Pairing the squares of a quadratic Hamiltonian

A particle in the plane has coordinates x, y and momenta p, q, with [x, p] = [y, q] = i. Find the lowest energy E₀ of H = (−4y + p + q)² + q² + (3x + y)² + (3x + 3y)².

E₀ is rounded down, and the product state's energy is rounded up. Percentages come from the rounded numbers as printed.

Number the squared operators in order, with [Lⱼ, Lₖ] = icⱼₖ. Then Lⱼ² + Lₖ² ≥ |cⱼₖ|, the difference being (Lⱼ ± iLₖ)†(Lⱼ ± iLₖ). The pairings give
  c₁₂ = −4 and c₃₄ = 0: H ≥ 4
  c₁₃ = −3 − 1 = −4 and c₄₂ = 3: H ≥ 7
  c₁₄ = −3 − 3 = −6 and c₂₃ = −1: H ≥ 7

Rotating L₂, L₃ and L₄ keeps H, and turns the first pairing's bound into n·(e ± b) for any unit vector n, where e and b are the two columns above. A rotation of all four makes two pairs that commute with each other, so the best n is sharp. Here e + b = (−4, −1, −7) and e − b = (−4, −7, −5), with squared lengths 66 and 90. So E₀ = 3√10 > 9.486.

With symmetrized products, H = 18x² + 24xy + 26y² − 8yp − 8yq + p² + 2pq + 2q². The best centred product state has √(18·1) + √(26·2 − 4²) = 6 + 3√2 < 10.243, which is 8.0% too high, while the best plain pairing, 7, is 26% too low.